# A lower bound from local energies: 9 electrons in 7 orbitals of the radical cation of 1,2,4-triazole with its C1–H6 bond stretched to 1.50 Å

C₂H₃N₃⁺, the radical cation of 1,2,4-triazole (SMILES c1nc[nH]n1, with its heavy atoms numbered from the left), with its C1–H6 bond stretched from 1.07 to 1.50 Å. Bond lengths in Å: C1–N2, C3–N4 1.32; N2–C3 1.33; C1–N5 1.30. We keep 9 electrons in 7 atom-centred combinations of ROHF/6-31G orbitals of the doublet, and freeze the other 26. They are 1 = sp(N5), 2 = p(N4), 3 = p(C1), 4 = p(N2), 5 = sp(N2), 6 = p(C3), 7 = p(N5). Only the Coulomb integrals (pp|qq) and the larger exchange integrals (pq|pq) are kept, and the mean field of the others is included in h. Off-diagonal elements of h that are smaller than 20 millihartree are dropped.

H = Σ h_pq E_pq + ½ Σ (pq|rs) (E_pq E_rs − δ_qr E_ps), where E_pq = a†_p↑ a_q↑ + a†_p↓ a_q↓. It is defined by these rounded integrals, in units of 10 millihartree, with h_pq = h_qp and (pq|rs) = (qp|rs) = (rs|pq). Any others are zero.
h11 = −367, h22 = −323, h33 = −298, h44 = −354, h55 = −356, h66 = −285, h77 = −363, h15 = −2, h26 = −15, h27 = −13, h34 = −15, h37 = −16, h46 = −15
(11|11) = 80, (11|22) = 31, (11|33) = 31, (11|44) = 21, (11|55) = 19, (11|66) = 21, (11|77) = 66, (22|22) = 73, (22|33) = 23, (22|44) = 23, (22|55) = 21, (22|66) = 34, (22|77) = 35, (33|33) = 64, (33|44) = 34, (33|55) = 31, (33|66) = 22, (33|77) = 35, (44|44) = 74, (44|55) = 65, (44|66) = 34, (44|77) = 23, (55|55) = 77, (55|66) = 31, (55|77) = 21, (66|66) = 64, (66|77) = 23, (77|77) = 75
(17|17) = 8, (45|45) = 7

Proved bounds are rounded outwards, and the gaps between them come from the printed numbers. Means, estimates and other approximate numbers below are rounded one at a time, so a list of them can miss its exact total in the last digit, and one that shows as zero may just be small. The bounds and gains that are used to compare choices come from unrounded coefficients, so a proof with rounded ones can differ from them. Choices that are combined are tuned again together, so their gains do not simply add.

The aim is to bound the lowest energy E with five up and four down electrons from below, using only a guess at the sizes of the ground state's amplitudes.

## A trial state

For an upper bound use a Gutzwiller state ψ. Start from the determinant with these molecular orbitals, given as unnormalized combinations of orbitals 1 to 7:
two electrons in each of (1, 0, 0, 0, 0, 0, 0), (0, 10, −1, −1, 0, 4, 3), (0, 0, 8, 10, 0, 3, 5) and (0, 0, 0, 0, 1, 0, 0)
one up electron in (0, 0, 3, −6, 0, −6, 10)
Expand it in occupations of the original orbitals, and multiply each term by g_p for every doubly occupied p, with g = (1, 0.7, 0.7, 0.6, 1, 0.7, 0.6).
Let z1 be the number of electrons in orbital 1 minus one, m1 its up electrons minus its down electrons, and so on. Summing exactly over the determinants of ψ gives, after rounding,
⟨z⟩ ≈ (1.00, 0.48, −0.16, 0.09, 1.00, −0.33, −0.09)
⟨z²⟩ ≈ (1.00, 0.55, 0.38, 0.34, 1.00, 0.44, 0.25)
The off-diagonal elements of h contribute −78.84 to its energy and the rest of H −1866.67, both rounded up, so E ≤ −1945.51.

## One square for each pair of determinants

Choose any positive number u_I for each determinant I. If H connects I and J by the element t, take the vector v = u_J |I⟩ ± u_I |J⟩, with the sign of t. The nonnegative operator |t| v v†/(u_I u_J) has that same element, and has |t| u_J/u_I and |t| u_I/u_J on its diagonal. Subtracting one of these for every such pair leaves a diagonal operator, with the values
e_I = H_II − Σ_J |H_IJ| u_J/u_I, summed over J ≠ I.
So E is at least the lowest of these local energies, which is Barta's inequality. The off-diagonal elements of H are the h_pq, for an electron that moves between p and q, and the exchange integrals (pq|pq), for two opposite spins that change places or a pair that moves. Measure the local energies from −1887, the lowest H_II, and write a determinant by what each orbital holds.

Taking every u = 1 gives Gershgorin's bound.

The lowest local energies are those of these determinants, and of any with the same sum:
|2↑↓↑2↓↑⟩: 0 − 6·15 − 2·16 = −122
|2↑↑↑2↓↓⟩: 0 − 4·15 − 2·16 − 2·13 = −118
|22↓↑20↑⟩: 3 − 5·15 − 2·16 − 13 = −117
So E ≥ −1887 − 122 = −2009. The mean local energy, weighted by u², is about −1.10.
That mean is the energy of u itself when the signs are ignored, so no choice of u can give a bound above it.

## Improving the guess

Raising u for a determinant raises its own local energy and lowers its neighbours'. So u should grow where the local energy is lowest. Take u to be a product of factors g^f, like a Jastrow factor, where each f is a simple function of the occupations. These are the families to try:
- each orbital's charge: z1, z2, z3, z4, z5, z6, z7
- Gutzwiller factors: z1², z2², z3², z4², z5², z6², z7²
- each orbital's spin: m1, m2, m3, m4, m5, m6, m7
- spins across the strong hops: m2 m6, m2 m7, m3 m4, m3 m7, m4 m6
- charges across the strong hops: z2 z6, z2 z7, z3 z4, z3 z7, z4 z6
- both ends of a strong hop charged: z2² z6², z2² z7², z3² z4², z3² z7², z4² z6²
- other pairs of charges: z1 z2, z1 z3, z1 z7, z2 z3, z3 z5, z4 z5, z5 z6
- other coupled spins: m1 m5, m1 m7, m4 m5
A family is promising if it accounts for much of the variation in the local energy. So each round shows the share of its variance, weighted by u², that a least-squares fit gains from the family. But the bound depends only on the lowest local energies, so a family helps only if it tells those determinants from their neighbours. The last column is the lowest local energy with that family added, when all the g are tuned to make it highest (computed, not proved). We take the best by that column, for up to four rounds. After each choice we tune the g with a preference for values near 1, round them, and then adjust them in steps of 0.01 to raise the bound. That preference, as well as the rounding, can leave the bound below the value in the table.

## Round 1

| family | share of the variance | lowest local energy |
| --- | --- | --- |
| each orbital's charge | 41% | −122.0 |
| Gutzwiller factors | 26% | −108.0 |
| each orbital's spin | 0% | −118.6 |
| spins across the strong hops | 11% | −107.7 |
| charges across the strong hops | 29% | −112.9 |
| both ends of a strong hop charged | 18% | −113.2 |
| other pairs of charges | 7% | −122.0 |
| other coupled spins | 0% | −122.0 |

Take spins across the strong hops. Tuning, rounding and adjusting the g gives
u = 0.98^(m2 m6) · 0.96^(m2 m7) · 0.95^(m3 m4) · 0.91^(m3 m7) · 0.92^(m4 m6)

The lowest local energies are those of these determinants, and of any with the same sum, where the ratios are shown rounded:
|2↓↓↑2↑↑⟩: 0 − 30·1.02261 − 30·0.93967 − 32·0.82992 − 26·0.85613 ≈ −107.69
|2↓↑↓2↑↑⟩: 0 − 30·0.9604 − 26·1.0338 − 30·0.8655 − 30·0.8565 ≈ −107.35
|220220↑⟩: 16 − 30·1.0870 − 29·1.0000 − 15·1.1567 − 15·1.0629 − 15·0.9796 − 15·0.9579 ≈ −107.97
So E ≥ −1887 − 107.97 = −1994.97. The mean local energy, weighted by u², is about −3.21.

## Round 2

| family | share of the variance | lowest local energy |
| --- | --- | --- |
| each orbital's charge | 40% | −89.5 |
| Gutzwiller factors | 18% | −95.6 |
| each orbital's spin | 0% | −103.8 |
| charges across the strong hops | 32% | −88.1 |
| both ends of a strong hop charged | 13% | −92.7 |
| other pairs of charges | 7% | −94.8 |
| other coupled spins | 0% | −107.7 |

Take charges across the strong hops. Tuning, rounding and adjusting the g gives
u = 0.76^(m2 m6) · 0.82^(m2 m7) · 0.79^(m3 m4) · 0.78^(m3 m7) · 0.8^(m4 m6) · 0.78^(z2 z6) · 0.88^(z2 z7) · 0.87^(z3 z4) · 0.94^(z3 z7) · 0.85^(z4 z6)

The lowest local energies are those of these determinants, and of any with the same sum, where the ratios are shown rounded:
|2↑↑↓2↑↓⟩: 0 − 30·0.9783 − 26·0.9563 − 32·0.5375 − 30·0.5666 ≈ −88.41
|2↑↑↑2↓↓⟩: 0 − 32·0.8613 − 30·0.9054 − 30·0.6392 − 26·0.5524 ≈ −88.26
|22↑↑2↓0⟩: 15 − 13·1.8103 − 15·1.5274 − 16·1.1139 − 15·0.9293 − 15·0.7040 − 13·0.6362 − 8·0.7744 ≈ −88.23
So E ≥ −1887 − 88.42 = −1975.42. The mean local energy, weighted by u², is about −17.09.

## Round 3

| family | share of the variance | lowest local energy |
| --- | --- | --- |
| each orbital's charge | 25% | −83.3 |
| Gutzwiller factors | 25% | −79.5 |
| each orbital's spin | 0% | −87.7 |
| both ends of a strong hop charged | 16% | −87.1 |
| other pairs of charges | 12% | −84.2 |
| other coupled spins | 0% | −88.1 |

Take Gutzwiller factors. Tuning, rounding and adjusting the g gives
u = 0.74^(m2 m6) · 0.85^(m2 m7) · 0.81^(m3 m4) · 0.77^(m3 m7) · 0.84^(m4 m6) · 0.64^(z2 z6) · 0.84^(z2 z7) · 0.75^(z3 z4) · 0.7^(z3 z7) · 0.71^(z4 z6) · 1.2^(z1²) · 1.06^(z2²) · 0.87^(z3²) · 0.78^(z4²) · 0.83^(z5²) · 0.78^(z6²) · 0.82^(z7²)

The lowest local energies are those of these determinants, and of any with the same sum, where the ratios are shown rounded:
|22↓↑20↑⟩: 3 − 15·1.058 − 15·1.034 − 16·0.757 − 15·0.795 − 16·0.534 − 15·0.518 − 15·0.401 − 13·0.381 ≈ −79.70
|22↑↑2↓0⟩: 15 − 13·1.9953 − 15·1.3885 − 16·1.1003 − 15·0.5687 − 13·0.6478 − 15·0.5192 − 8·0.7056 ≈ −79.76
|↑200222⟩: 81 − 30·2.894 − 32·2.023 − 7·0.896 − 2·1.446 ≈ −79.72
So E ≥ −1887 − 79.76 = −1966.76. The mean local energy, weighted by u², is about −30.24.

## Round 4

| family | share of the variance | lowest local energy |
| --- | --- | --- |
| each orbital's charge | 34% | −71.6 |
| each orbital's spin | 1% | −79.2 |
| both ends of a strong hop charged | 1% | −78.7 |
| other pairs of charges | 23% | −71.8 |
| other coupled spins | 0% | −79.5 |

Take each orbital's charge. Tuning, rounding and adjusting the g gives
u = 0.77^(m2 m6) · 0.84^(m2 m7) · 0.81^(m3 m4) · 0.75^(m3 m7) · 0.81^(m4 m6) · 0.64^(z2 z6) · 0.8^(z2 z7) · 0.75^(z3 z4) · 0.7^(z3 z7) · 0.73^(z4 z6) · 1.13^(z1²) · 0.78^(z2²) · 0.81^(z3²) · 0.8^(z4²) · 0.78^(z6²) · 0.83^(z7²) · 1.31^(z1) · 1.35^(z2) · 0.71^(z3) · 0.84^(z4) · 1.23^(z5) · 0.85^(z6) · 0.9^(z7)

The lowest local energies are those of these determinants, and of any with the same sum, where the ratios are shown rounded:
|2↑↓↑2↓↑⟩: 0 − 15·1.12 − 16·0.88 − 16·0.55 − 15·0.50 − 15·0.44 − 15·0.44 − 15·0.43 − 15·0.36 ≈ −72.23
|2↓↑↓2↑↑⟩: 0 − 13·1.0468 − 15·0.8942 − 15·0.7910 − 15·0.6389 − 15·0.4370 − 15·0.4268 − 13·0.4653 − 15·0.3136 ≈ −72.18
|220220↑⟩: 16 − 30·0.7015 − 15·1.1756 − 16·0.7578 − 15·0.7475 − 15·0.6612 − 13·0.6486 − 15·0.5275 ≈ −72.28
So E ≥ −1887 − 72.28 = −1959.28. The mean local energy, weighted by u², is about −48.57.

## Where the slack is

The bound is about 13.77 below the upper bound. In ψ the squares account for 8.71 of that, and local energies above the lowest for 5.05. Rounding accounts for the remaining 0.01. A perfect u would give about −1952.87 (computed, not proved), which is the lowest energy if every off-diagonal element of H is made negative. The rest of the way to E is the price of ignoring the signs, which can't all be favourable around every loop of moves.

## Result

So −1959.28 ≤ E ≤ −1945.51 is proved for this Hamiltonian. The window is 13.77 wide (about 138 millihartree). Diagonalizing in floating point gives E ≈ −1946.97, which isn't part of the proof.